Replacing an exponential by a rational function for a Yukawa well in three dimensions

(a) A particle in three dimensions has H = −∇² + V with V = 1/r − 60e^(−r)/r (ħ²/2m = 1). E₀ is its lowest energy. Enclose E₀ using only rational arithmetic for the lower bound.
(b) As in (a), with V = 2/r − 60e^(−r)/r.

Bounds are rounded outwards (lower ones down, upper ones up). Gaps and percentages come from the rounded numbers as printed.

(a) The ground state has no node, so work among radial states. Here ∇²ψ = ψ″ + 2ψ′/r, with weight r².

For real W(r), integrating ‖ψ′ + Wψ‖² by parts gives H = A†A + U, with A = d/dr + W and U = V + div W − W², where div W = W′ + 2W/r (it is enough to treat ψ that vanish near r = 0). As A†A ≥ 0, E₀ ≥ inf U, and a number lies under U if the difference can be written with no negative term. Cutting the series of e^r makes the well deeper, so V may be replaced by a rational function under it.

With V ≥ 1/r − 60/(r + r²) and W = (57r + 59)/(2(r + 1)),
  div W − W² = −(3249r³ + 6498r² + 3021r − 236)/(4r(r + 1)²)
  (r + 1)²(U + 3253/4) = r² + 3r ≥ 0
so E₀ ≥ −3253/4 = −813.25.

With V ≥ 1/r − 60/(r + r² + r³/2) and W = (117r + 118)/(2(r² + 2r + 2)),
  div W − W² = −(13455r³ + 26676r² + 12048r − 944)/(4r(r² + 2r + 2)²)
  (r² + 2r + 2)²(U + 9751/12) = 9751r⁴/12 + 9754r³/3 + 37691r²/12 − 841r/3 + 19/3 = (707281/228)(r − 38/841)² + 9751r⁴/12 + 9754r³/3 + 2212r²/57 ≥ 0
so E₀ ≥ −9751/12 > −812.584.

Upper bound. With the true V, ψ = e^(−ar) has ⟨H⟩ = a² + a − 60a(2a/(2a + 1))², least near a = 29.5. For a = 59/2, E₀ ≤ 3481/4 + 59/2 − 1770(59/60)² = −97409/120 < −811.741.

So −812.584 ≤ E₀ ≤ −811.741, a gap of 0.097% of the kinetic energy (869). Numerically (uncertified) E₀ ≈ −811.7425. On the same scale the lower bounds −813.250 and −812.584 miss it by 0.17% and 0.097%, and the upper by 0.00017%.

(b) With V ≥ 2/r − 60/(r + r²) and W = (28r + 29)/(r + 1),
  div W − W² = −2(392r³ + 784r² + 364r − 29)/(r(r + 1)²)
  (r + 1)²(U + 784) = 2r ≥ 0
so E₀ ≥ −784.

With V ≥ 2/r − 60/(r + r² + r³/2) and W = (117r + 116)/(2(r² + 2r + 2)),
  div W − W² = −(13455r³ + 26208r² + 11588r − 928)/(4r(r² + 2r + 2)²)
  (r² + 2r + 2)²(U + 6267/8) = 6267r⁴/8 + 6271r³/2 + 11645r²/4 − 389r + 25/2 = (r − 1/16)²(6267r²/8 + 2816r + 3200) + 26715r³/64 + 123269r²/2048 ≥ 0
so E₀ ≥ −6267/8 = −783.375.

Upper bound. With the true V, ψ = e^(−ar) has ⟨H⟩ = a² + 2a − 60a(2a/(2a + 1))², least near a = 29.0. For a = 29, E₀ ≤ 841 + 58 − 1740(58/59)² < −782.516.

So −783.375 ≤ E₀ ≤ −782.516, a gap of 0.10% of the kinetic energy (840). Numerically (uncertified) E₀ ≈ −782.5177. On the same scale the lower bounds −784.000 and −783.375 miss it by 0.18% and 0.10%, and the upper by 0.00020%.